The lowest energy per electron in the attractive Hubbard model on a chain with triangles, pentagons and four sites per cell

Spin-½ electrons move on an infinite one-dimensional lattice with sites A, B, C and D in each cell. Each cell's bonds, with the far end's cell offset in brackets, are of four types:
  α: A–C, B–C
  β: C–D, C–D(1)
  γ: B–A(1)
  δ: D–D(1)
Coordination numbers are 2 for A and B, and 4 for C and D.

  H = −Σ_bonds t T_ij + Σ_sites U d_i,

with T_ij = Σ_σ (c†_iσ c_jσ + h.c.), n_i = n_i↑ + n_i↓ and d_i = n_i↑ n_i↓. Here t = 1 and U = −4. What is the least x = x_c for which H + xN ≥ 0 at every electron number N? Then −x_c is the infimum of the energy per electron.

Bounds are rounded outwards (lower ones down, upper ones up), and Lanczos's values of Δ up. Percentages come from the printed bounds.

A lower bound on x_c. A pair of energy Δ shows that x_c ≥ −Δ/2. At wave number k the one-electron levels solve ε⁴ + (2 cos k)ε³ − (5 + 2 cos k)ε² − (4 cos k)ε + 4 + 2 cos k + 2 cos 2k = 0. Apply c†_C↑ c†_C↓ + 2 c†_D↑ c†_D↓, summed over the cells R with phase exp(ikR) at k = 0, to the empty lattice. Lanczos's recursion from this state has the diagonal elements −4, −11/6, −4949/2866, ≈−1.3511, ≈−1.0602 and squared couplings 14.4, 1433/180, ≈8.3765, ≈7.8713. Numbers marked ≈ are rounded from exact fractions, which the later steps use. Two vectors give Δ = −35/12 − √(169/144 + 14.4) ≤ −6.8630, and further ones −7.4289, −7.5960 and −7.6453.
A larger basis has every configuration, up to translation, that H reaches in a few steps from a pair within one site. With 152 of them, the lowest Δ is about −7.667 at k = 0, −7.569 at π/6, −7.292 at π/3, −6.896 at π/2, −6.486 at 2π/3, −6.183 at 5π/6 and −6.068 at π. At k = 0 the proved bounds are:
steps | configurations | x_c is at least
1 | 16 | 3.4500
2 | 38 | 3.7334
3 | 62 | 3.8043
4 | 90 | 3.8256
6 | 152 | 3.8336
9 | 248 | 3.8343
Going on to 344 configurations adds nothing at this precision.
One electron at k = 0 has energy at most −3.4892, so x_c ≥ 3.4892, which is no better.

An upper bound. Spread the terms of one cell of H + xN over equivalent places in a cluster operator h, or in several (I, II, …). The whole is then a positive sum of symmetric copies of these, so if the empty state is lowest in each, it is an exact ground state. The table has the least x for which this was proved, with each type of term's total shared equally and with the shares optimized. In equal sharing, each of several clusters counts once for every symmetric copy that it has per cell. The equivalent sites are A ~ B. Sites are named by position, so B1 is site B of cell 1.
row | sites | bonds | equal weights | optimized | excess over 3.8343 | seconds
(a) | B0 A1; A0 C0; C0 D0; D0 D1 | 1γ; 1α; 1β; 1δ | 5.124 | 4.521 | 18% | 0.1
(b) | C0 D0 D1; B0 C0 A1 | 2β 1δ; 1α 1γ | 5.423 | 4.299 | 12% | 0.1
(c) | A0 C0 D0 D1; B0 C0 A1 D1 | 1α 2β 1δ; 1α 1β 1γ | 5.232 | 4.280 | 12% | 0.2
(d) | B0 C0 D0 A1 D1 | 1α 2β 1γ 1δ | 4.380 | 4.267 | 11% | 0.1
(e) | B0 C0 D0 A1 C1 D1 | 2α 3β 1γ 1δ | 4.313 | 4.186 | 9.2% | 0.5
(f) | A0 B0 C0 D0 A1 D1 | 2α 2β 1γ 1δ | 4.294 | 4.257 | 11% | 0.3
(g) | B0 C0 D0 A1 C1 D1 D2 | 2α 4β 1γ 2δ | 4.287 | 4.053 | 5.7% | 0.8

Row (a), with sites numbered from 1 as listed, has bonds γ 12 in I, α 12 in II, β 12 in III and δ 12 in IV. At x = 4.53, take
  h on I = −T_12 + 2.01(n_1 + n_2)/2.
  h on II = −2 T_12 − 8 d_1 + 0.135 d_2 + 7.05 n_1 + 0.573 n_2.
  h on III = −2 T_12 − 4.135 d_1 − 0.171 d_2 + 3.957 n_1 + 1.35 n_2.
  h on IV = −T_12 − 3.829(d_1 + d_2)/2 + 3.18(n_1 + n_2)/2.
With 1, 2, … electrons the lowest levels are all positive: about 0.005, 0.01, 2.02, 4.02 on I; 0.005, 0.01, 5.34, 7.38 on II; 0.27, 0.009, 3.70, 6.31 on III; 0.59, 0.005, 1.86, 2.53 on IV. So x_c ≤ 4.53. The table's 4.521 has a separate certificate, not shown, with less rounded coefficients.

Row (b) has bonds β 12 13, δ 23 in I and α 12, γ 13 in II. At x = 4.3, take
  h on I = −2(T_12 + T_13)/2 − T_23 − 4.149 d_1 − 4(d_2 + d_3)/2 + 3.692 n_1 + 4.3(n_2 + n_3)/2.
  h on II = −2 T_12 − T_13 − 7.133 d_1 − 0.867 d_3 + 0.149 d_2 + 7.525 n_1 + 1.075 n_3 + 0.608 n_2.
The levels are all positive: about 0.52, 0.001, 2.42, 3.68, 6.69, 7.84 on I; 0.001, 0.003, 0.83, 1.23, 7.80, 10.57 on II. So x_c ≤ 4.3. The table's 4.299 has a separate certificate.

Row (d) has bonds α 12, β 23 25, γ 14, δ 35. At x = 4.27, take
  h = −2 T_12 − 2(T_23 + T_25)/2 − T_14 − T_35 − 8.072 d_1 + 0.072 d_4 − 4 d_2 − 4(d_3 + d_5)/2 + 8.014 n_1 + 0.526 n_4 + 4.27 n_2 + 4.27(n_3 + n_5)/2.
The levels are all positive: about 0.33, 0.004, 0.39, 0.84, 3.23, 4.49, 7.63, 8.77, 15.51, 18.16. So x_c ≤ 4.27. The table's 4.267 has a separate certificate.

Row (e) has bonds α 12 45, β 23 26 56, γ 14, δ 36. At x = 4.19, take
  h = −1.94 T_12 − 0.06 T_45 − 0.646 T_23 − 1.001 T_26 − 0.353 T_56 − T_14 − T_36 − 7.372 d_1 − 0.628 d_4 − 4 d_2 − 1.425 d_3 − 2.575 d_6 + 7.449 n_1 + 0.931 n_4 + 3.874 n_2 + 0.316 n_5 + 1.66 n_3 + 2.53 n_6.
The levels are all positive: about 0.17, 0.005, 0.36, 0.70, 1.29, 1.63, 3.79, 4.83, 7.42, 8.64, 15.14, 17.52. So x_c ≤ 4.19. The table's 4.186 has a separate certificate.

Row (g) is best, and equal weights reach only 4.287. Result: 3.8343 ≤ x_c ≤ 4.053. So no larger complex can lie more than 0.2187 per electron below the best of the trial states. The upper bound comes from row (g), by a separate certificate that is not shown.